Moment hierarchy for the spin-2 Heisenberg model on a modulated hyperoctagon lattice, J = (1, −0.4, −0.5)

Spins 2 sit on an infinite hyperoctagon lattice with a periodic pattern of couplings. Its 3D cell has eight sites (A1 to A4, B1 to B4), and A4(−1,0,0) is A4 shifted by (−1,0,0) cells. Each cell's twelve bonds form three symmetry classes:
class 1, J₁ = 1: A1–A2, A1–A3, A2–A4, A3–A4(−1,0,0) (making chains)
class 2, J₂ = −0.4: B1–B2(0,0,−1), B1–B3(0,1,0), B2–B4(0,1,0), B3–B4(−1,0,−1) (making chains)
class 3, J₃ = −0.5: A1–B1, A2–B2, A3–B3, A4–B4 (making dimers)
H = Σ J Sᵢ·Sⱼ counts each bond once, with ħ = 1. Bound the ground-state energy per site, e.

Bounds and proved ranges are rounded outwards (lower ends down, upper ends up), and a tiny safety margin can shift even round values. Gaps and percentages come from the printed numbers.

Let c₁, c₂, c₃ be the means of ⟨S·S⟩ over each class. Then e = 0.5 c₁ − 0.2 c₂ − 0.25 c₃. Adding angular momenta shows −c₂ ≥ −4 on a bond, −c₃ ≥ −4 on a bond and 2c₁ ≥ −10 on a two-arm star (A1, A2, A3). Multiplying by 0.2, 0.25 and 0.25 and summing gives e ≥ −4.3000.

Any state bounds e from above. These repeat a unit along the given cell vectors, perhaps with commuting or disjoint gates on top, so that interval arithmetic can evaluate them on the infinite lattice.
optimized unit | repeated by | e ≤
16 unentangled spins | (1,0,0) (0,1,1) (0,1,−1) | −3.8 + 10⁻⁶
16 spins with 24 commuting gates exp(−iθSᶻSᶻ), one a bond, in local axes | (1,0,0) (0,1,1) (0,1,−1) | −4.0113
two 6-site, one 3-site and one 1-site cluster | (1,0,0) (0,1,1) (0,1,−1) | −3.9816
two 6-site, one 3-site and one 1-site cluster joined by five 2-site gates | (1,0,0) (0,1,1) (0,1,−1) | −4.0481

The matrix ⟨P†Q⟩ over any list of operators is positive semidefinite in every state. A ground state averaged over symmetries keeps its energy, so entries can be equated under translations and 8 point operations, and many vanish or coincide by spin symmetries and time reversal. Optimizing over the remaining entries, or moments, is a semidefinite program, whose dual certificate is verified in interval arithmetic. Lists are centred on A1 and B1, with 1 included, and reach is the sum of an operator's sites' distances from the centre, in bonds. For example, with A1, A2, B1 as sites 0 to 2, the matrix's real part, summed over components, includes
P \ Q | S₀ | S₁ | S₂ | iS₀×S₁ | iS₀×S₂
S₀ | 6 | c₁ | c₃ | −c₁ | −c₃
S₁ | c₁ | 6 | ⟨S₁·S₂⟩ | c₁ | 0
S₂ | c₃ | ⟨S₁·S₂⟩ | 6 | 0 | c₃
iS₀×S₁ | −c₁ | c₁ | 0 | 36 − c₁ − ⟨(S₀·S₁)²⟩ | 6⟨S₁·S₂⟩ − Re⟨(S₀·S₁)(S₀·S₂)⟩
iS₀×S₂ | −c₃ | 0 | c₃ | 6⟨S₁·S₂⟩ − Re⟨(S₀·S₁)(S₀·S₂)⟩ | 36 − c₃ − ⟨(S₀·S₂)²⟩

rung | operators added (how many at each centre) | moments | e ≥ | relative gap to −4.0481 | uncertified c₁, c₂, c₃ | seconds
1 | Sᵢ to reach 1 (4+4) | 7 | −5.7001 | 41% | −6.00, 6.00, 6.00 | <0.1
2 | Sᵢ to reach 4 (46+46) | 166 | −5.7001 | 41% | −6.00, 6.00, 6.00 | <0.1
3 | Sᵢ·Sⱼ on bonds to reach 3 (9+9) | 195 | −5.7001 | 41% | −6.00, 6.00, 6.00 | <0.1
4 | Sᵢ×Sⱼ on bonds to reach 5 (21+21) | 385 | −4.1114 | 1.6% | −4.72, 3.95, 3.84 | 0.1
5 | rank-2 SᵢSⱼ on bonds to reach 3 (9+9) | 385 | −4.1114 | 1.6% | −4.72, 3.95, 3.84 | 0.2
6 | products of spins two steps apart to reach 2 (27+27) | 657 | −4.0861 | 0.94% | −4.69, 3.98, 3.79 | 0.3
7 | three-spin products to reach 3 (36+36) | 1303 | −4.0785 | 0.75% | −4.67, 3.98, 3.79 | 1
8 | Sᵢ to reach 6 (129+129); Sᵢ×Sⱼ on bonds to reach 7 (45+45); products of spins two steps apart to reach 4 (72+72); three-spin products to reach 5 (48+48) | 4313 | −4.0718 | 0.59% | −4.66, 3.98, 3.78 | 27
Rank 2 is the symmetric traceless part of the tensor product, and pairs two steps apart get all three products. Three-spin products live on connected triples, as Sᵢ(Sⱼ·Sₖ) and Sᵢ·(Sⱼ×Sₖ). The levels of a bond require −c₂ ≥ −4, but rungs 1, 2 and 3 have −6.00, −6.00 and −6.00. Rung 4 has −3.95.

Starting from rung 7's −4.0785, each group of operators is either dropped or extended by one shell, and the extensions' gains were used to choose rung 8:
operators | e ≥ if dropped | next reach (how many) | moments | e ≥ if extended
Sᵢ | −4.0995 | 5 (81+81) | 1825 | −4.0760
Sᵢ·Sⱼ on bonds | −4.0807 | 5 (21+21) | 1436 | −4.0784
Sᵢ×Sⱼ on bonds | −4.1034 | 7 (45+45) | 1825 | −4.0757
rank-2 SᵢSⱼ on bonds | −4.0785 | 5 (21+21) | 1436 | −4.0785
products of spins two steps apart | −4.0871 | 4 (72+72) | 1972 | −4.0771
three-spin products | −4.0861 | 5 (48+48) | 1638 | −4.0778
Dropping Sᵢ×Sⱼ on bonds costs most, 0.0249 or 82% of that rung's gap. Of the extensions that were run, that of Sᵢ×Sⱼ on bonds gains most, 0.0028 or 9.2% of that rung's gap.

Rung 8 raises the −4.3000 worked out above to −4.0718, with a separate certificate that isn't printed. So −4.0718 ≤ e ≤ −4.0481, which is 0.2481 to 0.2718 below the unentangled state's −3.8. Quantum Monte Carlo on 1728 sites at temperature 1/20 gives an uncertified −4.0600 ± 0.0009, 50% of the way from the lower bound to the upper. Minimizing and maximizing a mean under rung 7 and e ≤ −4.0481 bounds it too.
symmetry-averaged mean | rung 8, uncertified | best trial state | proved range
c₁ | −4.661 | −4.625 | −4.751 to −4.533
c₂ | 3.978 | 3.994 | ≥ 3.783
c₃ | 3.781 | 3.746 | 3.500 to 3.944
S·S on A1–A4 (2 steps) | 3.760 | not run | 3.433 to 3.949
S·S on A1–B2 (2 steps) | −3.914 | not run | −4.209 to −3.557
S·S on A1–A2(−1,0,0) (3 steps) | −3.591 | not run | −4.097 to −2.894
S·S on A1–A2(0,0,−1) (3 steps) | 3.349 | not run | not run
S·S on A1–A4(0,1,0) (4 steps) | −3.361 | not run | not run

At other values of J₃, rung 7 and a state with commuting gates, its repeating unit and angles chosen afresh for each row, give these bounds, beside the rung's uncertified means:
J₃ | e ≥ | e ≤ | relative gap | c₁ | c₂ | c₃ | S·S on A1–A4
−1.1 | −5.2362 | −5.1696 | 1.3% | −4.59 | 3.96 | 3.90 | 3.83
−0.9 | −4.8469 | −4.7816 | 1.4% | −4.61 | 3.97 | 3.88 | 3.82
−0.7 | −4.4604 | −4.3953 | 1.5% | −4.64 | 3.97 | 3.85 | 3.80
−0.3 | −3.7047 | −3.6300 | 2.1% | −4.71 | 3.99 | 3.67 | 3.74
−0.1 | −3.3510 | −3.2522 | 3.0% | −4.77 | 4.00 | 3.30 | 3.66
0.3 | −3.7383 | −3.6560 | 2.3% | −4.67 | 3.95 | −4.08 | 3.70